Spin-polarized electrons in a Landau level at ν = 2/7 with V₁, V₃ and V₅ repulsion: bounds in the thermodynamic limit

Spin-polarized electrons are restricted to a Landau level of the infinite plane, at filling ν = 2/7. Pairs of relative angular momentum m have the energies V₁ = 1, V₃ = 1 and V₅ = 1, and the others none. The magnetic length is 1. Bound e, the least energy per particle of a translation-invariant state.

Bounds are rounded outwards (lower ones down, upper ones up). Gaps come from the printed numbers.

Uniform Hartree–Fock has e₀ = 2ν Σ V_m = 12/7. Fourier components b_G of the local filling add Σ b_G² U(G)/(2ν), where U = 4 Σ V_m L_m(G²) exp(−G²/2) = (12 − 36 G² + 26 G⁴ − (22/3) G⁶ + (5/6) G⁸ − (1/30) G¹⁰) exp(−G²/2). These periodic states (the crystals are triangular), averaged over translations, bound e from above. Each shows its first shells with |b_G| > 0.002, with U at the unrounded G, and r collects the other shells and the rounding.
Stripes of wave number 1.05, G ≈ 1.05, 2.10, 3.15: e₀ + (7/4)·[2·0.249²·(−2.730) + 2·0.155²·(−1.154) + 2·0.046²·(−0.544) + r] ≤ 1.014, with r ≈ −0.004.
Electron crystal, G ≈ 1.44, 2.49, 2.88: e₀ + (7/4)·[6·0.170²·(−0.749) + 6·0.060²·(−1.505) + 6·0.036²·(−0.742) + r] ≤ 1.417, with r ≈ −0.002.
Two-electron bubbles, G ≈ 1.02, 1.76, 2.04: e₀ + (7/4)·[6·0.163²·(−2.755) + 6·0.029²·(−0.172) + 6·0.004²·(−0.952) + r] ≤ 0.873, with r ≈ −0.041.
Three-electron bubbles, G ≈ 0.83, 1.44, 1.66: e₀ + (7/4)·[6·0.162²·(−1.908) + 6·0.024²·(−0.749) + 6·0.009²·(−0.116) + r] ≤ 1.090, with r ≈ −0.054.

The pair projector on m has the Fourier transform 4π L_m(q²) exp(−q²/2), with Laguerre's L_m. A positive-definite interaction costs at least its Hartree energy less its self-energy, which for that projector is ν − (−1)^m per particle. Pairs with even m don't occur, so their energies can be changed freely, and the others can be lowered. So use any pair energies w_m with w_m ≤ V_m for odd m and P(x) = Σ w_m L_m(x) ≥ 0 for x = q² ≥ 0. Then e ≥ −(5/7) Σ_even w_m + (9/7) Σ_odd w_m.
With w₀, …, w₆ = 1.627, 1, 0.769, 0.516, 0.36, 0.191, 0.096, Σ w_m L_m(x) = 4.559 − 7.057 x + 7.827 x²/2! − 5.786 x³/3! + 2.755 x⁴/4! − 0.767 x⁵/5! + 0.096 x⁶/6!. An exact root count shows P ≥ 0, with local minima of 0.00084 at q ≈ 1.34, 0.0017 at q ≈ 2.58 and 0.71 at q ≈ 3.93. So e ≥ (−5/7)·2.852 + (9/7)·1.707 ≥ 0.157.

The table gives the best such bound, with w_m to six places, as more m are used, so its rows are separate certificates that can beat the more coarsely rounded working above. It also describes the dual optimum (uncertified): the rings where P = 0, which carry all its structure factor, and its pairs per particle in each channel, which would be 4/7 without correlations.
m ≤ | e ≥ | gap | first rings, q | pairs, m = 1, 3, … | time
0 | 0.000 | 104% | – | – | 9 ms
2 | 0.000 | 104% | – | – | 0.2 s
4 | 0.000 | 104% | – | – | 0.1 s
6 | 0.160 | 85% | 1.33, 2.58, 3.94 | 0.16, 0, 0 | 0.5 s
8 | 0.160 | 85% | 1.33, 2.58, 3.94 | 0.16, 0, 0, 3.63 | 0.5 s
12 | 0.187 | 82% | 1.31, 2.52, 3.33 | 0.19, 0, 0, 3.13 | 0.5 s
20 | 0.208 | 79% | 1.29, 2.44, 2.83 | 0.21, 0, 0, 2.79 | 0.8 s
32 | 0.210 | 79% | 1.29, 2.42, 2.80 | 0.21, 0, 0, 2.77 | 1 s
So 0.210 ≤ e ≤ 0.873, with the lower bound from the row m ≤ 32, whose own certificate isn't printed. Gaps are shares of e₀ − 0.873 ≈ 0.841, and include the trial state's error.

Other fillings, with m ≤ 20:
ν | e ≥ | e ≤ | best state tried
1/6 | 0.000 | 0.169 | electron crystal
1/4 | 0.052 | 0.665 | two-electron bubbles
1/3 | 0.426 | 1.248 | two-electron bubbles
2/5 | 0.795 | 1.705 | three-electron bubbles
1/2 | 1.484 | 2.427 | stripes of wave number 1